Making a bootstrap see the offset charge of a loop of three Josephson junctions

Superconducting islands 1 and 2 and the ground, 0, are joined by the junctions 1–0, 1–2 (flux phase π) and 2–0 (area 0.5). A junction of the default area, 1, has capacitance C and Josephson energy 0.5, in units of e²/2C. A further capacitance C joins 2–0. H = 4(n − g)ᵀc⁻¹(n − g) + V, where c is the capacitance matrix in units of C, nⱼ = −i ∂/∂φⱼ counts Cooper pairs, with no cut-off, the offset charges are g = (0.2, 0.25), and
  V = −0.5 cos φ₁ − 0.25 cos φ₂ + 0.5 cos(φ₁ − φ₂).
Bound the ground energy E₀.

Bounds, including those on the charging energy, ε and the shift, are rounded outwards (lower ones down, upper ones up). Gaps and percentages come from the printed numbers.

Here c = [2, −1; −1, 2.5], so the charging energy at g = 0 is 2.5n₁² + 2n₁n₂ + 2n₂². With the offsets it is 2.5n₁² + 2n₁n₂ + 2n₂² − 1.5n₁ − 1.4n₂ + 0.325. With uⱼ = exp(iφⱼ), n − g has the same commutators as n, so squares alone can't prove more than the ground energy at g = 0. But charges are integers, which makes each of these products P nonnegative:
  n₁(n₁ − 1), n₂(n₂ − 1), (n₁ + n₂)(n₁ + n₂ − 1), (n₁ − n₂)(n₁ − n₂ + 1)

Subtracting
  1.3(n₁ + n₂)(n₁ + n₂ − 1)
leaves the charging energy 1.2n₁² − 0.6n₁n₂ + 0.7n₂² − 0.2n₁ − 0.1n₂ + 0.325, which is at least 0.3076 for all real n. Its offset can only raise the energy, so E₀ ≥ 0.3076 + min ε, where ε is the local energy of any exp F under 1.2n₁² − 0.6n₁n₂ + 0.7n₂² + V. Take
  F = 0.29 cos φ₁ + 0.13 cos φ₂ − 0.16 cos(φ₁ − φ₂)
  ∂₁F = −0.29 sin φ₁ + 0.16 sin(φ₁ − φ₂)
  ∂₂F = −0.13 sin φ₂ − 0.16 sin(φ₁ − φ₂)
  ε = −0.088375 − 0.1312 cos φ₁ − 0.0894 cos φ₂ + 0.05046 cos 2φ₁ − 0.01131 cos(φ₁ + φ₂) + 0.11131 cos(φ₁ − φ₂) + 0.005915 cos 2φ₂ − 0.0696 cos(2φ₁ − φ₂) − 0.0208 cos(φ₁ − 2φ₂) + 0.032 cos(2φ₁ − 2φ₂)
A sum of squares proves ε ≥ −0.25, so E₀ ≥ 0.0576. On the charge states (−1, 1), (0, 0), (0, 1), (1, −1), (1, 0),
  H = [2.925, 0.25, −0.25, 0, 0; 0.25, 0.325, −0.125, 0.25, −0.25; −0.25, −0.125, 0.925, 0, 0.25; 0, 0.25, 0, 2.725, −0.125; 0, −0.25, 0.25, −0.125, 1.325],
and the vector (−0.09, 1, 0.08, −0.09, 0.2) gives E₀ ≤ 0.222.

Level L imposes ⟨O†O⟩ ≥ 0 on products of up to L of V's exponentials, or up to L − 1 and one charge, and ⟨O†PO⟩ ≥ 0 on products of up to L − 1. The duals are checked exactly. The gap is the distance to the best upper bound, relative to the shift E₀(g) − E₀(0) ≈ 0.303.

L | free moments | lower bound without P | with P | gap | seconds
1 | 20 | −0.17 | 0.09 | 0.38 | 0.03
2 | 98 | −0.0994 | 0.2030 | 0.0054 | 0.4
3 | 248 | −0.098804 | 0.204634 | 3.6×10⁻⁵ | 10

A trial state with all |nⱼ| ≤ 15 gives E₀ ≤ 0.204645. At g = 0, the last bound without P and a similar trial state put E₀(0) in [−0.098804, −0.098800], so the shift lies in [0.303434, 0.303449]. At level 2 the heaviest term with P is about 1.2 O†PO, with P = (n₁ + n₂)(n₁ + n₂ − 1) and O ≈ 1 − 0.1u₁⁻¹, rounded to tenths and without any smaller terms.

kept at level 2 (selected cases) | lower bound | part of the full gain
no P | −0.0994 | 0%
only ⟨P⟩ ≥ 0 | 0.1664 | 87.9%
only single islands' P | 0.1720 | 89.7%
only P = n₁(n₁ − 1) | −0.0281 | 23.6%
only P = n₂(n₂ − 1) | −0.0047 | 31.3%
only P = (n₁ + n₂)(n₁ + n₂ − 1) | 0.1967 | 97.9%
everything | 0.2030 | 100%

The last optimum without P has ⟨n⟩ = g, and its least ⟨P⟩ is ⟨(n₁ + n₂)(n₁ + n₂ − 1)⟩ = −0.23, which no integer charge allows.

As the first offset varies, with the products P shifted to follow it:

g₁ | E₀, from level 2 and a trial state
0 | [0.02092, 0.02186]
0.4 | [0.4151, 0.4178]
0.6 | [0.1799, 0.1817]
0.8 | [0.0148, 0.0160]